Proving the ground-state spin of a seven-site cluster with 12 bonds as a site energy varies

The seven sites have one orbital each, and the 12 bonds are 1–2–…–7, 1–4, 1–7, 2–4, 2–5, 2–7 and 3–6. The Hamiltonian is H = −t Σ hᵢⱼ + Σ εᵢnᵢ + U Σ nᵢ↑nᵢ↓, where hᵢⱼ = Σσ (c†ᵢσ cⱼσ + h.c.) hops along a bond. Here t = 1 and U = 4, so energies are in units of t. The site energy εᵢ is −3 on site 4, and 0 elsewhere.

Let H(λ) be this Hamiltonian with the energy of site 1 raised by λ. E(S) is the finite model's lowest energy with six electrons and total spin S. Which spin is lowest at each point of 0 ≤ λ ≤ 1?

Lower bounds are rounded down, intervals where the spin is proved are rounded inwards, and those that contain a crossing outwards. Percentages come from the printed intervals.

Values on a grid prove nothing in between, but each E is a minimum of functions linear in λ, and so is concave. It therefore lies above the chord through any two lower bounds, between their points, and below the straight line ⟨H(λ)⟩ of any one trial state, whose slope is that state's occupation of the shifted sites. The lower bounds below come from verified Cholesky factorizations (the numbers of multiplets are 490 for S = 0 and 588 for S = 1; 0.8 s in all), and the lines from the lowest state at each point, rounded upwards.

λ | E(0) ≥ | line above E(0) | E(1) ≥ | line above E(1) | other spins ≥
0 | −9.5532 | −9.5531 + 0.8192λ | −9.5329 | −9.5328 + 0.7367λ | −8.6215
0.25 | −9.3540 | −9.5474 + 0.7741λ | −9.3546 | −9.5269 + 0.6897λ | −8.4643
0.5 | −9.1663 | −9.5299 + 0.7274λ | −9.1883 | −9.5085 + 0.6407λ | −8.3195
1 | −8.8267 | −9.4573 + 0.6308λ | −8.8930 | −9.4333 + 0.5404λ | −8.0650

The lines above E(1) from λ = 0.5 and 1 meet at λ ≈ 0.74975, at a height of −9.0281. The nearest rival chord, under E(0), is at −8.9967 there and clears both ends too, so S = 1 on that whole interval. Between λ = 0 and 0.25, the chord under E(1) minus the line −9.5531 + 0.8192λ above E(0) goes from 0.0202 to −0.0063, which gives S = 0 from 0 up to 0.190. The points were chosen one at a time, each near the middle of a long stretch that was still open. Using every interval's chords and the lines from its two ends, they decide this much:

point added | proved | share of the range left open
0 and 1 | S = 0 on (0, 0.11); S = 1 on (0.65, 1) | 54%
0.5 | S = 0 on (0, 0.15); S = 1 on (0.34, 1) | 19%
0.25 | S = 0 on (0, 0.238); S = 1 on (0.246, 1) | 0.80%

The singlet and the triplet cross somewhere in 0.238 ≤ λ ≤ 0.246. At λ = 0.25 their lines' slopes are 0.7741 and 0.6897, so raising λ favours the triplet.